Zero-point energy of HgF₂ with the exact kinetic energy

In HgF₂, let ρ₁ and ρ₂ be the vectors from the central Hg to the two F atoms, in units of 1.932 Å, and θ the angle between them. Put uᵢ = 1/|ρᵢ|, zᵢ = 1 − uᵢ and d = cos θ + 1. With the commonest isotopes and the centre of mass removed, in cm⁻¹,

H = −0.2377(∇₁² + ∇₂²) − (0.1495∇₁ + 0.1495∇₂)² + V₁ + V₂ + 0.2377(u₁² + u₂²)(55000d − 13200d²) + W,
Vᵢ = 349000zᵢ² − 523000zᵢ³ + 30000000zᵢ⁶,
W = −27000z₁z₂.

The potential was fitted to B3LYP/def2-TZVPP gradients near equilibrium, except for the sixth powers, which were added to keep each Vᵢ above most of its quadratic term. The bend had its last coefficient reduced in size, to leave it one minimum. The rounded numbers define H. Bound the lowest of its levels E₀ ≤ E₁ ≤ … with zero angular momentum and no exchange symmetry imposed. All claims are about this model, not about experiment.

Bounds, including any figure marked "at least", are rounded outwards (lower ones down, upper ones up), and the coefficients of inequalities in the safe direction. Gaps and percentages come from the printed bounds.

Three steps lead to a solvable operator below H. The term with the sum of gradients is the central Hg atom's kinetic energy, which is nonnegative and is dropped. By Sturm's theorem Vᵢ ≥ 284000zᵢ². And completing squares, −27000z₁z₂ ≥ −13500(z₁² + z₂²).

At zero angular momentum ψ depends only on the lengths ρᵢ and on c = cos θ, and on ρ₁ρ₂ψ each −∇ᵢ² acts as −∂²/∂ρᵢ² + uᵢ²L², with L² = −∂_c(1 − c²)∂_c. What is left therefore separates, since both bonds see the same angular operator L² + 55000d − 13200d². Its lowest levels λ are at least 330.92 and 991.8, as found in Legendre polynomials with the potential among high degrees replaced by its minimum.

Each bond is then a Kratzer problem k(−∂²/∂ρ² + λu²) + Dz², with levels D(1 − g/n²) for g = D/k and n = v + ½ + √(g + λ + ¼), v = 0, 1, …. For Hg–F, k = 0.2377 and D = 284000 − 13500 = 270500, so g ≈ 1137990 and the lowest has n − √g ≈ 0.655210 and an energy of at least 331.97. Adding the two bonds' energies at the same λ, for quanta (v₁, v₂, angular), gives E₀ ≥ 663.94 from (0, 0, 0), E₁ ≥ 977.32 from (0, 0, 1), E₂ ≥ 1169.44 from (0, 1, 0) and E₃ ≥ 1169.44 from (1, 0, 0) (200 ms).

That bound on E₀ is 107.8 under the best upper bound below, or 14% of E₀. In the best trial state below (uncertified), the central atom's kinetic energy accounts for 38.7 of it, the lowered stretching curves for 54.2 and the cross terms for 11.9; the other 3 is gained by relaxing the state.

Now take ρ₁^1159.4 exp(−1158ρ₁) ρ₂^1159.4 exp(−1158ρ₂) (1 − cos θ)^304 times a polynomial in ρ₁, ρ₂ and cos θ. All integrals are rational multiples of its norm (3.1 s). The Ritz energy ε is an upper bound, and with E₁ ≥ 977.32 and the variance σ², Temple's lower bound is ε − σ²/(977.32 − ε), provided that the denominator is positive.

degree | functions | ε | σ² | Temple's bound | gap/E₀
0 | 1 | 772.1 | 470.6 | 769.7 | 0.31%
2 | 10 | 771.9 | 263.7 | 770.5 | 0.18%
4 | 35 | 771.6917 | 0.5767 | 771.6887 | 0.00039%
6 | 84 | 771.691421 | 0.002666 | 771.691407 | 1.8×10⁻⁶%
8 | 165 | 771.691421 | 4.274×10⁻⁵ | 771.691419 | 2.6×10⁻⁷%

So 771.691419 ≤ E₀ ≤ 771.691421 for HgF₂. The harmonic frequencies of this H are 639.91, 564.80, 171.86 and 171.86, and half their sum, 774.215, is too high by at least 2.5. The best state has ⟨zᵢ⟩ = 0.00216 and ⟨d⟩ = 0.0033, uncertified.

Gaps and ratios use the printed bounds unless stated. Intermediate decimals and uncertified values are each rounded from full precision, but the half sum and the gain from relaxing use the printed ones. The final lower bound is the row of degree 8.